Casimir bounds for Cu₄Cr₂Ni₂ as an 8-site fragment of the triangular lattice

Sites 1, 7 are Cr³⁺ (s = 3/2); sites 2, 4, 5, 6 are Cu²⁺ (s = 1/2); sites 3, 8 are Ni²⁺ (s = 1). H = Σ J Sᵢ·Sⱼ over 9 bonds (model values, cm⁻¹):
J = 20 on 1–3, 2–4, 2–5, 3–4, 3–6, 4–5, 4–6, 7–8
J = −10 on 6–7
Bound E₀, the lowest of its 2304 energies, by splitting H into solvable pieces.

Bounds are rounded outwards (lower ones down, upper ones up). Gaps, the slack and its shares come from the printed numbers.

If H is a sum of pieces, E₀ is at least the sum of their lowest eigenvalues. S(A) sums the spins on the sites A, so S(A)² = Σ s(s+1) + 2Σ Sᵢ·Sⱼ. Two such spins of sizes a and b, coupled to c (written a ⊗ b → c), have S(A)·S(B) = [c(c+1) − a(a+1) − b(b+1)]/2. Images are under (2 5).

Minimizing each bond, E₀ ≥ −2×20×1×(3/2 + 1) − 4×20×(1/2)×(1/2 + 1) − 2×20×(1/2)×(1 + 1) − 10×(1/2)×(3/2) = −207.5. That would need S₄·S(2,3,5,6) = −3×0.75 − 1 = −3.25, below its minimum −1.75.

A star is a site with some of its neighbours. A linear program shares the couplings among stars:
  20 S₄·S(2,3,5,6) ≥ −20×(1/2)×(5/2 + 1) = −35
  20 S₃·S(1,6) ≥ −20×1×(2 + 1) = −60
  20 S₂·S₅ ≥ −20×(1/2)×(1/2 + 1) = −15
  −10 S₆·S₇ ≥ −10×(1/2)×(3/2) = −7.5
  20 S₇·S₈ ≥ −20×1×(3/2 + 1) = −50
So E₀ ≥ −35 − 60 − 15 − 7.5 − 50 = −167.5. No weights do better: ⟨Sᵢ·Sⱼ⟩ = −2.5 on 1–3, 7–8; −0.25 on 2–4, 4–5; −0.75 on 2–5, 4–6; −0.5 on 3–4, 3–6; 0.75 on 6–7 obeys all such inequalities at this energy. But it makes S(2,4,5)² = 2.25 + 2×(−2×0.25 − 0.75) = −0.25, below its minimum 0.75.

Adding triangles:
  10 S(2,4,5)² ≥ 10×(1/2)×(3/2) = 7.5
  10 S(3,4,6)² ≥ 0
  20 S₁·S₃ ≥ −20×1×(3/2 + 1) = −50
  −10 S₆·S₇ ≥ −10×(1/2)×(3/2) = −7.5
  20 S₇·S₈ ≥ −20×1×(3/2 + 1) = −50
Subtract the squares' s(s+1) terms, 50×0.75 + 10×2 = 57.5. So E₀ ≥ 7.5 − 50 − 7.5 − 50 − 57.5 = −157.5.

S(A)², S(B)² and S(A)·S(B) commute, so mixed pieces are solvable too, bonded or not:
  20 S₃·S(1,4,6) + 4 S(1,4,6)² is least at 1 ⊗ 5/2 → 3/2: 20×(−3.5) + 4×8.75 = −35
  −8 S₁·S(4,6) + 6 S(4,6)² is least at 3/2 ⊗ 1 → 5/2: −8×1.5 + 6×2 = 0
  10 S(2,4,5)² ≥ 10×(1/2)×(3/2) = 7.5
  −10 S₆·S₇ ≥ −10×(1/2)×(3/2) = −7.5
  20 S₇·S₈ ≥ −20×1×(3/2 + 1) = −50
Pairs in several pieces get their full J: 8 − 8 = 0 on 1–4, 1–6; 12 + 8 = 20 on 4–6. Subtract the squares' s(s+1) terms, 4×3.75 + 50×0.75 = 52.5. So E₀ ≥ −35 + 7.5 − 7.5 − 50 − 52.5 = −137.5.

Any state's mean energy bounds E₀ from above. A collinear state with 2, 3, 8 down frustrates 4–5, 4–6 and gives −2×30 − 2×10 − 7.5 − 2×5 + 2×5 = −87.5. In a coupled state Sᵢ acts as gᵢS(A) (projection theorem), with g = 1 at first. Joining A to B adds the energy K times the product S(A)·S(B), where K = Σ J gᵢgⱼ over the bonds between them:
  Align S(1,4,6) to 5/2: g = 1/5 for s = 1/2 and 3/5 for s = 3/2, inner bonds 20×0.25 = 5.
  S₂ with S₅, 1/2 ⊗ 1/2 → 0: product (0 − 0.75 − 0.75)/2 = −0.75, K = 20, energy −15.
  S₇ with S₈, 3/2 ⊗ 1 → 1/2: product (0.75 − 3.75 − 2)/2 = −2.5, K = 20, energy −50; g scales by (3.75 − 2.5)/0.75 = 5/3 and −2/3.
  S(1,4,6) with S₃, 5/2 ⊗ 1 → 3/2: product (3.75 − 8.75 − 2)/2 = −3.5, K = 20×(3/5) + 2×20×(1/5) = 20, energy −70; g scales by (8.75 − 3.5)/3.75 = 7/5 and −2/5.
  S(1,3,4,6) with S(7,8), 3/2 ⊗ 1/2 → 2: product (6 − 3.75 − 0.75)/2 = 0.75, K = −10×(7/25)×(5/3) = −14/3, energy −3.5.
So E₀ ≤ 5 − 15 − 50 − 70 − 3.5 = −133.5, with S = 2 carried by S(1,3,4,6,7,8).

method | certified E₀ | relative gap to −134.807
9 bonds | ≥ −207.50 | 54%
+ 22 stars | ≥ −167.50 | 24%
+ 2 triangles | ≥ −157.50 | 17%
5 pieces as above | ≥ −137.50 | 2.0%
SDP, ⟨O†O⟩ ≥ 0 for O linear in the spins (22 moments, <0.1 s) | ≥ −183.82 | 36%
SDP, O quadratic (227 moments, 0.1 s) | ≥ −135.95 | 0.85%
collinear | ≤ −87.50 | 35%
coupled | ≤ −133.50 | 0.97%
diagonalization (blocks ≤ 106, <0.1 s) | −134.808 to −134.807 | 0

Uncertified ⟨Sᵢ·Sⱼ⟩, averaged over images, in the ground state (coupled state in brackets): −2.40 (−2.10) on 1–3, 0.00 (0.00) on 2–4, −0.75 (−0.75) on 2–5, −0.24 (−0.70) on 3–4, −0.16 (−0.70) on 3–6, −0.44 (0.25) on 4–6, 0.56 (0.35) on 6–7, −2.47 (−2.50) on 7–8. The last split's slack, −134.807 + 137.5 = 2.693, divides among its pieces by how far their means in that state (from unrounded correlations) exceed their minima:
piece | mean | minimum | share with images
−10 S₆·S₇ | −5.64 | −7.5 | 69%
20 S₇·S₈ | −49.40 | −50 | 22%
−8 S₁·S(4,6) + 6 S(4,6)² | 0.14 | 0 | 5%
20 S₃·S(1,4,6) + 4 S(1,4,6)² | −34.903 | −35 | 4%
10 S(2,4,5)² | 7.5 | 7.5 | 0%

Diagonalization finds S = 1 for the ground state, not the coupled state's 2. It puts other total spins, led by 2, above −134.766, so at least 0.041 cm⁻¹ higher.